Testing the harmonic approximation for a cosh-type well on the line

(a) A particle on the line has H = −d²/dx² + V with V = cosh⁴x + (1/2) cosh²x − 36 sech²x (ħ²/2m = 1). E₀ is its lowest energy. Let C be the estimate of E₀ from the harmonic approximation at the minimum of V. Prove or refute the claim E₀ ≥ C.
(b) As in (a), with V = cosh⁴x + cosh²x − 36 sech²x.
(c) As in (a), with V = cosh⁴x + 4 cosh²x − 36 sech²x.

Bounds are rounded outwards (lower ones down, upper ones up), and in the proof C is rounded towards E₀. Gaps and percentages come from the rounded numbers as printed.

(a) The ground state has no node, so work among even states. Put y = sech²x ∈ (0, 1], so that y′ = −2y tanh x, tanh²x = 1 − y and V = 1/y² + 1/(2y) − 36y.

V is least at x = 0, where V ≈ −69/2 + (77/2)x², a 1-dimensional oscillator. So C = −69/2 + √(77/2) = √154/2 − 69/2 > −28.296.

The state ψ = (sech x)^a has ⟨yⁿ⁺¹⟩/⟨yⁿ⟩ = 2(a + n)/(2a + 2n + 1), and kinetic energy a²/(2a + 1). So ⟨H⟩ = a²/(2a + 1) + (2a − 1)(2a − 3)/(4(a − 1)(a − 2)) + (2a − 1)/(4(a − 1)) − 72a/(2a + 1), which has a minimum near a = 5.97, and a = 6 gives E₀ ≤ 36/13 + 99/80 + 11/20 − 432/13 = −29821/1040 < −28.674. That is less than C, so the claim is false.

A valid lower bound. For real W(x), integrating ‖ψ′ + Wψ‖² by parts gives H = A†A + U, with A = d/dx + W and U = V + W′ − W². As A†A ≥ 0, E₀ ≥ inf U, and a number lies under U if the difference can be written with no negative term. With W = a tanh x, U = 1/y² + 1/(2y) − a² + (a² + a − 36)y, and inf U is largest near a = 5.78. For W = (29/5) tanh x,
  W′ = 29y/5 and W² = 841/25 − 841y/25
  U = 1/y² + 1/(2y) − 841/25 + 86y/25
  y²(U + 719/25) = 1 + y/2 − 122y²/25 + 86y³/25 = (y − 7/8)²(123/400 + 86y/25) + (333/400)(y − 23/24)² ≥ 0
so E₀ ≥ −719/25 = −28.76.

So −28.760 ≤ E₀ ≤ −28.674, a gap of 1.5% of the zero-point energy (5.82). Numerically (uncertified) E₀ ≈ −28.6763. On the same scale the lower bound misses it by 1.4%, and the upper by 0.040%. C ≈ −28.2952 lies above the numerical E₀ by 6.5% of that scale.

(b) Put y = sech²x ∈ (0, 1], so that y′ = −2y tanh x, tanh²x = 1 − y and V = 1/y² + 1/y − 36y.

V is least at x = 0, where V ≈ −34 + 39x², a 1-dimensional oscillator. So C = −34 + √39 > −27.756.

The state ψ = (sech x)^a has ⟨yⁿ⁺¹⟩/⟨yⁿ⟩ = 2(a + n)/(2a + 2n + 1), and kinetic energy a²/(2a + 1). So ⟨H⟩ = a²/(2a + 1) + (2a − 1)(2a − 3)/(4(a − 1)(a − 2)) + (2a − 1)/(2(a − 1)) − 72a/(2a + 1), which has a minimum near a = 6.04, and a = 6 gives E₀ ≤ 36/13 + 99/80 + 11/10 − 432/13 = −29249/1040 < −28.124. That is less than C, so the claim is false.

A valid lower bound. With W = a tanh x, U = 1/y² + 1/y − a² + (a² + a − 36)y, and inf U is largest near a = 5.82. For W = (35/6) tanh x,
  W′ = 35y/6 and W² = 1225/36 − 1225y/36
  U = 1/y² + 1/y − 1225/36 + 139y/36
  y²(U + 1693/60) = 1 + y − 523y²/90 + 139y³/36 = (y − 9/10)²(41/36 + 139y/36) + (31/400)(1 − y) ≥ 0
so E₀ ≥ −1693/60 > −28.217.

So −28.217 ≤ E₀ ≤ −28.124, a gap of 1.6% of the zero-point energy (5.87). Numerically (uncertified) E₀ ≈ −28.1266. On the same scale the lower bound misses it by 1.5%, and the upper by 0.044%. C ≈ −27.7550 lies above the numerical E₀ by 6.3% of that scale.

(c) Put y = sech²x ∈ (0, 1], so that y′ = −2y tanh x, tanh²x = 1 − y and V = 1/y² + 4/y − 36y.

V is least at x = 0, where V ≈ −31 + 42x², a 1-dimensional oscillator. So C = −31 + √42 > −24.520.

The state ψ = (sech x)^a has ⟨yⁿ⁺¹⟩/⟨yⁿ⟩ = 2(a + n)/(2a + 2n + 1), and kinetic energy a²/(2a + 1). So ⟨H⟩ = a²/(2a + 1) + (2a − 1)(2a − 3)/(4(a − 1)(a − 2)) + 2(2a − 1)/(a − 1) − 72a/(2a + 1), which has a minimum near a = 6.38, and a = 6 gives E₀ ≤ 36/13 + 99/80 + 22/5 − 432/13 = −25817/1040 < −24.824. That is less than C, so the claim is false.

A valid lower bound. With W = a tanh x, U = 1/y² + 4/y − a² + (a² + a − 36)y, and inf U is largest near a = 6.09. For W = (61/10) tanh x,
  W′ = 61y/10 and W² = 3721/100 − 3721y/100
  U = 1/y² + 4/y − 3721/100 + 731y/100
  y²(U + 999/40) = 1 + 4y − 2447y²/200 + 731y³/100 = (y − 11/12)²(7/6 + 731y/100) + (17/864 − 17y/4800) ≥ 0
so E₀ ≥ −999/40 = −24.975.

So −24.975 ≤ E₀ ≤ −24.824, a gap of 2.5% of the zero-point energy (6.16). Numerically (uncertified) E₀ ≈ −24.8396. On the same scale the lower bound misses it by 2.2%, and the upper by 0.25%. C ≈ −24.5193 lies above the numerical E₀ by 5.2% of that scale.